A ring of 16 squares around 2/5 of a flux quantum

· A B · ·
C D E F G
H I ○ J K
L M N O P

A flux f = 2/5 threads the hole ○, and the lettered unit squares are field-free, with Neumann walls. Bound the lowest eigenvalue λ₁ of the continuum magnetic Laplacian.

Bounds, including those on the difference between two levels, are rounded outwards (lower ones down, upper ones up). Gaps and that difference come from the printed bounds.

For an upper bound, let ψ have constant modulus, and let its phase change only across the strips from the hole to the outside: N of length 1; BE, HI and JK of length 2. They add like resistors, to Σ1/length = 5/2, so λ₁ ≤ (4π/5)²/(16×5/2) ≤ 0.158.

From below, split ψ into its means on the squares and a remainder, which costs at least π². That gives 1/λ₁ ≤ 1/a + 1/π², where a is the lowest level of the squares' graph Laplacian, with the phase 4π/5 on MN. Less 0.0583, that matrix has these Gaussian pivots:

square | neighbours | diagonal | pivot
A | B D | 1.9417 | 1.942
B | A E | 1.9417 | 1.427
C | D H | 1.9417 | 1.942
D | A C E I | 3.9417 | 2.726
E | B D F | 2.9417 | 1.561
F | E G J | 2.9417 | 2.301
G | F K | 1.9417 | 1.507
H | C I L | 2.9417 | 2.272
I | D H M | 2.9417 | 1.613
J | F K O | 2.9417 | 2.345
K | G J P | 2.9417 | 1.539
L | H M | 1.9417 | 1.281
M | I L N | 2.9417 | 0.820
N | M O | 1.9417 | 0.722
O | J N P | 2.9417 | 1.369
P | K O | 1.9417 | 0.0011

All 16 are positive, so a > 0.0583 and λ₁ ≥ 0.0579. On Crouzeix–Raviart triangles of diameter h:

h | edges | Liu's bound | linear Ritz | gap/Ritz | time
1 | 107 | 0.0637 | 0.0819 | 22% | 10 ms
1/2 | 406 | 0.0684 | 0.0757 | 9.6% | 20 ms
1/4 | 1580 | 0.0704 | 0.0734 | 4.1% | 40 ms
1/8 | 6232 | 0.0713 | 0.0725 | 1.7% | 0.2 s

Given Liu's bound on a higher level, Lehmann–Goerisch with quartic elements encloses two.

f | graph bound | given | λ₁ | λ₂ | strips' bound
1/16 | 0.00149 | λ₃ ≥ 0.581 | 0.001866 to 0.001867 | 0.3081 to 0.3082 | π²/2560 ≤ 0.00386
1/8 | 0.00597 | λ₃ ≥ 0.599 | 0.007439 to 0.007440 | 0.2902 to 0.2903 | π²/640 ≤ 0.0155
1/4 | 0.0235 | λ₃ ≥ 0.651 | 0.02932 to 0.02933 | 0.2361 to 0.2362 | π²/160 ≤ 0.0617
3/8 | 0.0514 | λ₃ ≥ 0.699 | 0.06389 to 0.06390 | 0.1763 to 0.1764 | 9π²/640 ≤ 0.139
2/5 | 0.0579 | λ₃ ≥ 0.706 | 0.07186 to 0.07188 | 0.1651 to 0.1652 | 2π²/125 ≤ 0.158
7/16 | 0.0677 | λ₃ ≥ 0.714 | 0.08376 to 0.08378 | 0.1496 to 0.1497 | 49π²/2560 ≤ 0.189
1/2 | 0.0783 | λ₃ ≥ 0.72 | 0.09613 to 0.09615 | 0.1350 to 0.1351 | π²/40 ≤ 0.247

At f = 1/2 they avoid crossing by 0.0388 to 0.0390, and the lower quartic state has these probabilities, in percent and uncertified:

   · 11.1 10.7    ·    ·
 9.7  9.7  8.9  6.6  5.7
 8.0  6.8    ○  3.7  4.2
 6.4  3.8  0.5  1.3  2.9